Completing the square for HeH₃⁴⁺ as a trigonal pyramid

Nuclei 1–3 (charge 1) are at height z = 0, 0.9 from the z axis, at azimuths 0°, 120° and 240°; nucleus 4 (charge 2) is at (0,0,1.2). They are held fixed. An electron in ℝ³, at distances r₁, …, r₄ from them, has H = −½Δ − 1/r₁ − 1/r₂ − 1/r₃ − 2/r₄ in atomic units. We bound its ground energy E from below by an inequality that holds point by point.

Bounds are rounded outwards (lower ones down, upper ones up). Gaps, and the percentages of them closed, come from the printed numbers.

For any real vector field F, ‖∇ψ + Fψ‖² ≥ 0 shows that E is at least the infimum of W = V + ½div F − ½|F|², V being H's potential. With unit vectors uᵢ pointing away from the nuclei, div uᵢ = 2/rᵢ. So F = u₁ + u₂ + u₃ + 2u₄ cancels V exactly, but reaches |F| = 5 far away and proves only E ≥ −12.5.

The point group C₃v makes the sites within {1–3} equivalent. The distances are
site | to 1 | to 2 | to 3 | to 4
1 | 0 | 1.56 | 1.56 | 1.5
4 | 1.5 | 1.5 | 1.5 | 0

Keep those cusps but let F = Σ fᵢuᵢ weaken with tᵢ = rᵢ/(rᵢ + 1.2). Then V + ½div F = Σ [(fᵢ − Zᵢ)/rᵢ + ½uᵢ·∇fᵢ], Zᵢ being the charges. Tuning the coefficients, and then searching among round ones nearby, gives
f₁ = 1 − 1.7t₁ − 1.5t₁² + 0.7t₁(t₂+t₃) + 1.1t₁t₄,
f₄ = 2 − 2.2t₄ − 3.2t₄² + 1.8t₄(t₁+t₂+t₃),
and the others by symmetry. Far away every t is 1, so Σ fᵢ = 3×0.3 + 2 = 2.9 and W = −4.205. At some nearer points, in floating point, with W from the two rounded columns before it:
point | all tᵢ | all fᵢ | V + ½div F | ½F² | W
centroid | 0.44 0.44 0.44 0.43 | 0.44 0.44 0.44 1.49 | −3.687 | 0.578 | −4.265
midway 1–4 | 0.38 0.53 0.53 0.38 | 0.57 0.25 0.25 1.68 | −3.291 | 0.716 | −4.007
midway 1–2 | 0.39 0.39 0.53 0.52 | 0.58 0.58 0.27 1.23 | −3.274 | 0.917 | −4.191
1.2 beyond 1, seen from the centroid | 0.50 0.69 0.69 0.68 | 0.63 0.21 0.21 1.31 | −1.208 | 2.631 | −3.839
1.2 beyond 4, seen from the centroid | 0.68 0.68 0.68 0.50 | 0.17 0.17 0.17 1.94 | −1.061 | 2.922 | −3.983
At a nucleus W stays finite, but can depend on the direction of approach: −3.80 ± 0.47 at 1 and −3.50 ± 0.49 at 4. The lowest value that a search finds is −4.343, at the distances 1.6, 0.19, 1.6, 1.7 from the nuclei. Points prove nothing between them, so interval arithmetic covers space, up to symmetry, with about 20000 boxes, and proves W ≥ −4.35 in all of them and beyond. Hence E ≥ −4.35.

W is concave in the coefficients, so tuning them is a convex problem. The proved floors below come from unrounded coefficients, tuned with a penalty on their size and a margin far away to spare boxes; the last column is the optimum without those, on sample points and uncertified. If ten million boxes give no proof, the penalty is raised, and the table counts only the last try. Gaps are measured from the top of −4.1424 ≤ E ≤ −4.1369, which 17 Sturmian shells give in 2.0 s.
terms in fᵢ | coefficients | E ≥ | gap/(−E) | boxes | time | optimum
tᵢ | 2 | −6.67 | 61% | 2000 | 0.3 s | −6.64
up to tᵢ² | 4 | −5.84 | 41% | 4000 | 0.2 s | −5.75
up to tᵢ⁴ | 8 | −4.69 | 13% | 20000 | 0.4 s | −4.67
up to tᵢ², tᵢtⱼ | 7 | −4.35 | 5.2% | 20000 | 0.8 s | −4.33
up to tᵢ³, tᵢtⱼ | 9 | −4.28 | 3.5% | 60000 | 0.9 s | −4.26
up to tᵢ⁴, tᵢtⱼ, tᵢ²tⱼ, tᵢtⱼ² | 17 | −4.167 | 0.73% | 1000000 | 4.4 s | −4.166
Row 4's own tuning proved only −4.36, so it shows the floor of an earlier field in its family.

From the optimum −5.75, two more powers of tᵢ close 67% of the gap, and the products tᵢtⱼ instead close 88%. In the second row, 63% of the optimum's Lagrange multipliers sit within 0.06 of {1–3}, where W swings over −4.16 ± 1.59 with the direction. With the products that swing is ± 0.41. Leaving out one product and its symmetric partners lowers the optimum −4.33 to −4.99 for t₁t₄ (1.5 apart) and −4.37 for t₁t₂ (1.56 apart).